Temple's bound with a proved gap for a 12-site piece of the triangular lattice in the Hubbard model

The sites, with one orbital each, lie on a triangular grid:

 1   2
   3   4   5   6
     7   8   9
  10      11  12

The 20 nearest-neighbour bonds are 1–2–3–4–5–6, 7–8–9, 11–12, 1–3, 2–4, 3–7, 4–7, 4–8, 5–8, 5–9, 6–9, 7–10, 8–11, 9–11 and 9–12. The Hamiltonian is H = −t Σ hᵢⱼ + U Σ nᵢ↑nᵢ↓, where hᵢⱼ = Σσ (c†ᵢσ cⱼσ + h.c.) hops along a bond. Here t = 1 and U = 2, so energies are in units of t.

With six electrons and total spin 0, this finite lattice model has 15,730 multiplets, with energies E₀ ≤ E₁ ≤ …. We bound E₀ from both sides, using only products of the Hamiltonian with vectors.

Bounds are rounded outwards: lower ones (including Temple's ρ) down, and upper ones (the mean energies) up. Differences and percentages come from the printed numbers.

Temple's inequality says that a state with mean energy m and variance σ² gives E₀ ≥ m − σ²/(ρ − m), provided that m < ρ ≤ E₁. It follows from ⟨(H − E₀)(H − ρ)⟩ ≥ 0. A Ritz value for E₁ is an upper bound, so it can't serve as ρ. But the repulsion is positive, so no level Eⱼ falls as U grows, and at U = 0 all are known. The one-electron levels are −3.8652, −2.7048, −1.2689, −1.0657, −0.3269, 0.4193, 0.6468, 1, 1.4077, 1.5081, 2.0499 and 2.1998. Listing their occupations from the lowest up, the free singlets begin:

level | occupations | energy
E₀ | 222 | −15.6778
E₁ | 2211 | −15.4746
E₂ | 2202 | −15.2714
E₃ | 22101 | −14.7358
E₄ | 22011 | −14.5326
E₅ | 2121 | −14.0387

The free E₁ gives ρ = −15.475, but at U = 2 the best trial state has m = −14.360522, which is above it. So start from E₅ ≥ −14.039 and raise U in steps, with the start and the steps planned from the numerical low spectrum up to the final U. Eⱼ ≥ x means that at most j levels lie below x, so finding i of them in a window under x leaves at most j − i below the window, there and at all larger U. Residuals verify each value to 10⁻⁴ (0.5 s in all, without the planning).

U | known | eigenvalues found below that | conclusion
0.6 | E₅ ≥ −14.039 | −14.0641 | E₄ ≥ −14.065
0.9 | E₄ ≥ −14.065 | −14.0934 | E₃ ≥ −14.094
1.6 | E₃ ≥ −14.094 | −14.11593 | E₂ ≥ −14.117
2 | E₂ ≥ −14.117 | −14.1961 | E₁ ≥ −14.197

So ρ = −14.197 is valid at U = 2, whereas such a chain from E₃ or E₄ is estimated to end near −14.77 or −14.59. The trial states are Lanczos vectors grown from the free ground singlet, which has Σ⟨nᵢ↑nᵢ↓⟩ = 0.1015 + 0.1126 + 0.0960 + 0.0755 + 0.0332 + 0.0076 + 0.1198 + 0.0743 + 0.1143 + 0.0172 + 0.0409 + 0.0407 = 0.8336, and so m ≈ −15.6778 + 2×0.8336. The tridiagonal matrix begins with −14.01, −6.07, −4.20, −1.89, −1.77 on its diagonal and 1.47, 3.08, 5.55, 6.56 beside it. Lehmann's bound is Temple's for the vector of the same Krylov space that makes it highest. Widths are shares of the 0.351 that m gains in all.

Lanczos steps | m ≥ E₀ | σ² | ρ − m | Temple | width | Lehmann | width
0 | −14.010 | 2.17 | −0.187 | no bound | – | no bound | –
1 | −14.275 | 0.296 | 0.078 | −18.1 | 1090% | −17.8 | 1004%
2 | −14.3086 | 0.1116 | 0.1116 | −15.31 | 285% | −15.03 | 206%
3 | −14.321 | 0.0587 | 0.124 | −14.80 | 136% | −14.60 | 79%
4 | −14.328 | 0.0509 | 0.131 | −14.72 | 112% | −14.49 | 46%
6 | −14.338 | 0.0300 | 0.141 | −14.56 | 63% | −14.401 | 18%
8 | −14.345 | 0.0237 | 0.148 | −14.51 | 47% | −14.378 | 9.4%
10 | −14.351 | 0.0167 | 0.154 | −14.46 | 31% | −14.369 | 5.1%
12 | −14.3548 | 0.00782 | 0.1578 | −14.405 | 14% | −14.3640 | 2.6%
15 | −14.3573 | 0.00651 | 0.1603 | −14.398 | 12% | −14.3612 | 1.1%
20 | −14.36001 | 0.00128 | 0.16301 | −14.3679 | 2.2% | −14.36058 | 0.16%
25 | −14.360499 | 0.000133 | 0.163499 | −14.36132 | 0.23% | −14.360537 | 0.011%
30 | −14.360522 | 0.0000027 | 0.163522 | −14.360539 | 0.0048% | −14.360528 | 0.0017%

Taking E₀ ≈ −14.360522, after eight steps the upper bound is off by 0.016 and Temple's by 0.15. The inequality allows the admixed states to sit at ρ, 0.164 above E₀, while their typical excitation energy σ²/(m − E₀) is 0.0237/0.016 ≈ 1.5. Temple's last bound is −14.360539, and Lehmann's best gives −14.360528 ≤ E₀ ≤ −14.360522. This singlet is nondegenerate, with the next at least 0.163522 higher.